Stability against breakup of charges (+1, −1, +3, −3) of masses (10, 2, 1, 1)

Four point charges move in continuous three-dimensional space, with H = Σ pᵢ²/2mᵢ + Σᵢ<ⱼ qᵢqⱼ/rᵢⱼ and ħ = 1. Particles 1 to 4 have charges +1, −1, +3, −3 and masses 10, 2, 1, 1. E is the bottom of the spectrum, at zero total momentum. Labels such as 12 name groups of particles. Is there a bound state, and by how much?

All bounds are rounded outwards (lower ones down, upper ones up). Percentages come from the printed numbers and, except the first trial function's, are rounded down.

By the HVZ theorem the continuum starts at the lowest breakup into two fragments. A trial energy proves binding only against lower bounds on those. A fragment with no attraction counts as 0, and a pair with attraction −g/r and ν = 1/mᵢ + 1/mⱼ has −g²/(2ν). Triples are bounded below by a verified local energy (Barta) or by their pairs. Upper bounds come from Gaussians or from their own breakups. Rounded outwards:
12: g = 1, ν = 0.6, energy [−0.83334, −0.83333]
14: g = 3, ν = 1.1, energy [−4.09091, −4.09090]
23: g = 3, ν = 1.5, energy −3
34: g = 9, ν = 2, energy −20.25
123: [−3.00616, −3.00000], not shown to be below its pair 23
124: [−4.09704, −4.09090], not shown to be below its pair 14
134: [−20.27776, −20.25000], not shown to be below its pair 34
234: [−20.28656, −20.25000], not shown to be below its pair 34

The breakups are:
fragments | their charges | energy
12 + 34 | 0, 0 | [−21.08334, −21.08333]
234 + 1 | −1, +1 | [−20.28656, −20.25000]
134 + 2 | +1, −1 | [−20.27776, −20.25000]
14 + 23 | −2, +2 | [−7.09091, −7.09090]
124 + 3 | −3, +3 | [−4.09704, −4.09090]
123 + 4 | +3, −3 | [−3.00616, −3.00000]
13 + 24 | +4, −4 | 0
The lowest is 12 + 34.

A first trial function is exp(−Σ aᵢⱼrᵢⱼ²), with a₁₂ = 0.78, a₁₄ = 0.014, a₂₃ = 0.0076, a₃₄ = 5.7 and the rest zero. Its kinetic energy is (3/2)Σaν ≈ (3/2)(0.78 × 0.6 + 0.014 × 1.1 + 0.0076 × 1.5 + 5.7 × 2) ≈ 17.84. Each ⟨1/r⟩ is √(8/(πΩ)), where Ω is the pair's resistance in a network of conductances aᵢⱼ: Ω₁₂ = 1.274, Ω₁₃ = 46.53, Ω₁₄ = 46.48, Ω₂₃ = 46.90, Ω₂₄ = 46.85, Ω₃₄ = 0.1753. The potential energy is −1.414 + 3 × 0.2339 − 3 × 0.2341 − 3 × 0.2330 + 3 × 0.2331 − 9 × 3.811 ≈ −35.71. The total, about −17.87, is 15% short of −21.08334.

Sums of such Gaussians, with every aᵢⱼ locally optimized as a random search adds terms, under a growing cap on their widths, give in ball arithmetic the upper bounds U. Margins are relative, and rounded down.
Gaussians | U | margin below −21.08334 | seconds
1 | −17.889 | −15.2% | 0.07
3 | −20.829 | −1.21% | 0.2
8 | −21.044 | −0.187% | 0.6
20 | −21.08102 | −0.0111% | 1.4
60 | −21.08215 | −0.00565% | 3.0
200 | −21.08288 | −0.00219% | 9.6

The best U stays 4.5×10⁻⁴ above the fragments' upper bound, with ⟨r₂₄⟩ = 60 in the last trial state. So no binding is found, though these bounds don't exclude it. A separate splitting of H into triples gives E ≥ −21.179, so the binding energy is at most 0.0957.